Anharmonic zero-point energy of BeI₂

In dimensionless normal coordinates q ∈ ℝ⁴, without rotational and Coriolis terms, model BeI₂ by H = Σωᵢ(pᵢ² + qᵢ²)/2 + V₃ + V₄ + 0.03Σqᵢ⁶, with pᵢ = −i∂ᵢ. In cm⁻¹, ω₁ = 866 (Be–I stretch), ω₂ = 180 (bend), ω₃ = 180 (bend) and ω₄ = 165 (Be–I stretch), and

V₃ = −49q₁²q₄ + 25(q₂²q₄ + q₃²q₄) − 2.9q₄³,
V₄ = 2.2q₁⁴ − 10(q₁²q₂² + q₁²q₃²) + 2.4q₁²q₄² + 2(q₂⁴ + q₃⁴) + 4.1q₂²q₃² − 1.7(q₂²q₄² + q₃²q₄²) + 0.071q₄⁴.

These are the leading terms, rounded, of a fit to B3LYP/def2-TZVPP gradients, and the sextic wall is added by hand. Bound the lowest eigenvalue E. All claims are about this model, not about experiment.

Bounds, including any figure marked "at least", are rounded outwards (lower ones down, upper ones up), and the threshold for t is rounded up. Widths and percentages come from the printed numbers.

The wall is needed. Without it, the potential along q = t(1, 1, 0, 0) is 523t² − 5.8t⁴, negative beyond t = 9.50, so a wave packet moved out there has arbitrarily low energy.

The harmonic ground state has energy 695.5, plus ¾(2.2 + 4 + 0.071) + ¼(−20 + 2.4 + 4.1 − 3.4) = 0.47825 from V₄ and 0.225 from the wall. So E ≤ 696.20325. At second order, V₃'s mean slopes lower this by 3.85²/330 = 0.0449, and its three-quantum states by 0.9244 (0.3164 from q₁²q₄). The result, 695.2340, is no bound.

For polynomials Wᵢ(q), ‖(∂ᵢ + Wᵢ)ψ‖² ≥ 0 says that pᵢ² ≥ ∂ᵢWᵢ − Wᵢ². So E ≥ L if the potential plus Σωᵢ(∂ᵢWᵢ − Wᵢ²)/2 − L is a sum of squares. A semidefinite program finds W and Gram matrices of sizes 10, 6, 6, 2, 6, 2, 2 and 1, which are then made exact and checked. The slack is the distance from L to the best upper bound, 695.195, relative to the 1.01 by which the harmonic state lies above that.

terms in Wᵢ | coefficients | L | slack | time
linear | 5 | 427.8 | 26500% | 100 ms
linear, and qᵢ², qᵢ³ | 10 | 652.0 | 4280% | 100 ms
any quadratic (without qᵢ³) | 12 | 498.6 | 19500% | 100 ms
cubic in qᵢ and one other mode | 28 | 694.95 | 24% | 100 ms
any cubic | 28 | 694.95 | 24% | 100 ms

Ritz's method gives E ≤ 696.14 with up to 2 quanta (15 states), 695.200 with up to 4 quanta (70 states), 695.196 with up to 6 quanta (210 states) and 695.195 with up to 14 quanta (3060 states).

The last certificate's largest terms are

W₁ ≈ 0.9988q₁ − 0.0508q₁q₄ − 0.0069q₁q₂² − 0.0069q₁q₃² + 0.0025q₁³
W₂ ≈ 1.0017q₂ + 0.0709q₂q₄ − 0.0206q₁²q₂ + 0.0089q₂³ + 0.0087q₂q₃²
W₃ ≈ 1.0017q₃ + 0.0709q₃q₄ − 0.0206q₁²q₃ + 0.0089q₃³ + 0.0087q₂²q₃
W₄ ≈ 1.0012q₄ − 0.0733 + 0.0732q₂² + 0.0732q₃² − 0.0299q₁²

To first order, −49q₁²q₄ calls for 2·(−49)/1897 = −0.052 as the coefficient of q₁q₄ in W₁; the optimum has −0.051. The dual program is a relaxation: it minimizes the energy over moments of q that obey just these inequalities. The next table gives the fall in L when one Wᵢ alone is kept linear, and uncertified moments for linear W / cubic W / the best Ritz state.

mode | loss | ⟨q⟩ | ⟨q²⟩ | ⟨q⁴⟩
1 (866) | 130 | 0 | 0.906 / 0.503 / 0.503 | 73.79 / 0.73 / 0.76
2 (180) | 0.80 | 0 | 0.699 / 0.498 / 0.496 | 33.72 / 0.68 / 0.73
3 (180) | 0.80 | 0 | 0.699 / 0.498 / 0.496 | 33.72 / 0.68 / 0.73
4 (165) | 3.2 | 0.010 / 0.024 / 0.024 | 0.685 / 0.508 / 0.508 | 15.34 / 0.75 / 0.77

Of the first row's slack, the second row (one-mode terms) removes 84%, and the fourth (those and pairs of modes) 99.908%. For this model of BeI₂, 694.95 ≤ E ≤ 695.195, a width of 0.035% of E. The harmonic value 695.5 is too high by at least 0.30, and the second-order one is too high by at least 0.038. With the wall raised from 0.03, the same methods give [695.30, 695.64] (width 0.34) at 0.09 and [696.25, 697.15] (width 0.90) at 0.3.

Gaps and ratios use the printed bounds unless stated. Intermediate decimals and uncertified values are each rounded from full precision, but the second-order result uses the printed terms. The final lower bound is the row 'any cubic', and needs its whole certificate, not just the terms printed.